Intermediate Hamiltonians for a sum of inverse powers

In the continuum in three dimensions, H = −∇² + V(r) (ħ = 1, mass ½), with V(r) = −6/r + 2/r³. Bound the lowest level E with ℓ = 2 and with ℓ = 3, by splitting off a solvable Coulomb Hamiltonian H₀ and projecting the rest on N functions. Errors, in brackets, are relative to the binding energy.

Bounds are rounded outwards (lower ones down, upper ones up), and the Sturmians' κ and Z in the safe direction. Errors come from the printed numbers.

Write H = H₀ + W with W > 0. By Cauchy–Schwarz, W ≥ Σ|i⟩(B⁻¹)ᵢⱼ⟨j| for any N functions, where Bᵢⱼ = ⟨i|1/W|j⟩. Bazley takes H₀'s lowest eigenstates, so the levels are bounded below by those of an N×N matrix, but capped at the first level of H₀ that is left out. Ritz's upper bound uses ⟨i|W|j⟩ in place of B⁻¹. Integrals and eigenvalues are enclosed in interval arithmetic, and errors are measured from the middle of a validated node count's interval. The tables give that matrix's lowest eigenvalue, the cap, and the resulting bounds.

For ℓ = 2, −0.90020264 < E < −0.90020263, and the next level is between −0.5201 and −0.5200. The base potential −6/r leaves W = 2/r³. H₀'s levels begin −1, −9/16 and −0.36, and its first two reduced radial functions are r³e^(−r) and (1 − r/4)r³e^(−3r/4). In the first, ⟨1/W⟩ = 63/2 = 31.5, whose inverse 0.0317460 replaces ⟨W⟩ = 2/15 ≈ 0.133333. For N = 2, with normalized functions, B ≈ [[31.50000, −39.77168], [−39.77168, 242.6667]] and B⁻¹ ≈ [[0.0400294, 0.00656059], [0.00656059, 0.00519612]].
N | matrix's lowest | cap | lower | Ritz | lower, next level
1 | −0.9683 | −9/16 | −0.969 (7.6%) | −0.866 (3.8%) | −0.563 (8.3%)
2 | −0.9601 | −0.36 | −0.961 (6.8%) | −0.881 (2.1%) | −0.558 (7.3%)
3 | −0.9565 | −1/4 | −0.957 (6.3%) | −0.885 (1.7%) | −0.556 (6.9%)
4 | −0.9545 | −9/49 | −0.955 (6.1%) | −0.886 (1.6%) | −0.555 (6.7%)
6 | −0.9526 | −1/9 | −0.953 (5.9%) | −0.887 (1.5%) | −0.553 (6.3%)

The deeper base −17/r, tuned for N = 6, has the levels −289/36, −289/64 and −2.89. In its lowest state, ⟨1/W⟩ ≈ 0.0996630, whose inverse 10.0338 replaces ⟨W⟩ = 21743/1620 ≈ 13.4216. For N = 2, with normalized functions, B ≈ [[0.0996630, −0.0385234], [−0.0385234, 0.216982]] and B⁻¹ ≈ [[10.7731, 1.91268], [1.91268, 4.94826]].
N | matrix's lowest | cap | lower | Ritz | lower, next level
1 | 2.006 | −289/64 | −4.52 (402%) | 5.40 (700%) | −4.52 (769%)
2 | −0.6461 | −2.89 | −2.89 (221%) | −0.501 (44%) | −2.89 (456%)
3 | −0.8875 | −289/144 | −2.01 (123%) | −0.878 (2.5%) | −2.01 (287%)
4 | −0.9001424 | −289/196 | −1.475 (64%) | −0.89993 (0.030%) | −1.475 (184%)
6 | −0.9002283 | −289/324 | −0.900229 (0.0029%) | −0.900154 (0.0054%) | −0.892 (72%)
The cap sets the lower bound on E at N = 1, 2, 3 and 4.

Bound Coulomb states are not complete, but the Sturmians Sₙ, which are r³ e^(−κr) times Laguerre polynomials orthonormal in the weight 1/r, are. With a base −Z/r, they make H₀ + κ² diagonal, with entries 2κ(n + 3) − Z for n = 0, 1, …. Projecting W on Sₙ/r then proves E ≥ −κ² if that diagonal plus B⁻¹ is positive, and no omitted entry is negative. Any Z ≥ 6 keeps W positive, and Z is taken about as large as the omitted entries allow. The Ritz column uses its own κ, at which −κ² is its result. For N = 1, κ = 0.9502 and Z = 7.6 give the entries −1.8988 and 0.0016, and B⁻¹ ≈ 1.89944 lifts the first to 0.00064. For N = 2, κ = 0.94909 and Z = 9.4 give the entries −3.70546, −1.80728 and 0.0909. Then B ≈ [[0.2688158, −0.01742267], [−0.01742267, 0.2656179]], and the sum [[0.0304417, 0.245049], [0.245049, 1.97360]] has determinant 0.000031.
N | κ | Z | lower | Sturmian Ritz | time
1 | 0.9502 | 7.6 | −0.9029 (0.30%) | −0.885 (1.7%) | 50 ms
2 | 0.94909 | 9.4 | −0.90078 (0.064%) | −0.8969 (0.37%) | 0.1 s
3 | 0.948876 | 11.3 | −0.90037 (0.019%) | −0.8991 (0.12%) | 0.2 s
4 | 0.94882 | 13.2 | −0.900260 (0.0064%) | −0.89978 (0.047%) | 0.3 s
6 | 0.9487951 | 17 | −0.9002122 (0.0011%) | −0.900118 (0.0094%) | 0.5 s
From below, six Sturmians beat the best result with six bound states.

For ℓ = 3, −0.54409489 < E < −0.54409488, and the next level is between −0.35057 and −0.35056. With the base −6/r, H₀'s levels begin −9/16, −0.36 and −1/4, and its first two reduced radial functions are r⁴e^(−3r/4) and (1 − 3r/20)r⁴e^(−3r/5). In the first, ⟨1/W⟩ = 440/3 ≈ 146.6667, whose inverse 0.00681818 replaces ⟨W⟩ = 9/448 ≈ 0.0200893. For N = 2, with normalized functions, B ≈ [[146.6667, −160.4335], [−160.4335, 802.0833]] and B⁻¹ ≈ [[0.00872778, 0.00174574], [0.00174574, 0.00159594]].
N | matrix's lowest | cap | lower | Ritz | lower, next level
1 | −0.5557 | −0.36 | −0.556 (2.2%) | −0.5424 (0.31%) | −0.3600 (2.7%)
2 | −0.55379 | −1/4 | −0.5538 (1.8%) | −0.54311 (0.18%) | −0.3584 (2.2%)
3 | −0.55291 | −9/49 | −0.5530 (1.6%) | −0.54331 (0.14%) | −0.3578 (2.1%)
4 | −0.55242 | −9/64 | −0.5525 (1.5%) | −0.54341 (0.13%) | −0.3574 (1.9%)
6 | −0.55191 | −0.09 | −0.5520 (1.5%) | −0.54349 (0.11%) | −0.3570 (1.8%)

The deeper base −14/r, tuned for N = 6, has the levels −49/16, −1.96 and −49/36. In its lowest state, ⟨1/W⟩ ≈ 0.308637, whose inverse 3.24005 replaces ⟨W⟩ = 721/192 ≈ 3.75521. For N = 2, with normalized functions, B ≈ [[0.3086375, −0.09771120], [−0.09771120, 0.5541880]] and B⁻¹ ≈ [[3.43160, 0.605039], [0.605039, 1.91112]].
N | matrix's lowest | cap | lower | Ritz | lower, next level
1 | 0.1775 | −1.96 | −1.96 (260%) | 0.70 (229%) | −1.96 (459%)
2 | −0.4800 | −49/36 | −1.362 (150%) | −0.444 (18%) | −1.37 (291%)
3 | −0.54189 | −1 | −1.000 (84%) | −0.5398 (0.79%) | −1.000 (185%)
4 | −0.54409900 | −49/64 | −0.766 (41%) | −0.544067 (0.0051%) | −0.766 (119%)
6 | −0.54410376 | −0.49 | −0.5441038 (0.0016%) | −0.544080 (0.0027%) | −0.490 (40%)
The cap sets the lower bound on E at N = 1, 2, 3 and 4.

With Sturmians, the entries are 2κ(n + 4) − Z. For N = 1, κ = 0.73782 and Z = 7.3 give the entries −1.39744 and 0.0782, and B⁻¹ ≈ 1.397519 lifts the first to 0.000079. For N = 2, κ = 0.737662 and Z = 8.8 give the entries −2.898704, −1.42338 and 0.051944. Then B ≈ [[0.34479435, −0.0081941092], [−0.0081941092, 0.34257150]], and the sum [[0.0032251, 0.069412], [0.069412, 1.4974]] has determinant 0.000011.
N | κ | Z | lower | Sturmian Ritz | time
1 | 0.73782 | 7.3 | −0.54438 (0.052%) | −0.54325 (0.16%) | 60 ms
2 | 0.737662 | 8.8 | −0.544146 (0.0094%) | −0.54389 (0.038%) | 0.2 s
3 | 0.7376376 | 10.3 | −0.544110 (0.0028%) | −0.544027 (0.012%) | 0.2 s
4 | 0.7376315 | 11.8 | −0.5441003 (0.0010%) | −0.544067 (0.0051%) | 0.3 s
From below, four Sturmians beat the best result with six bound states.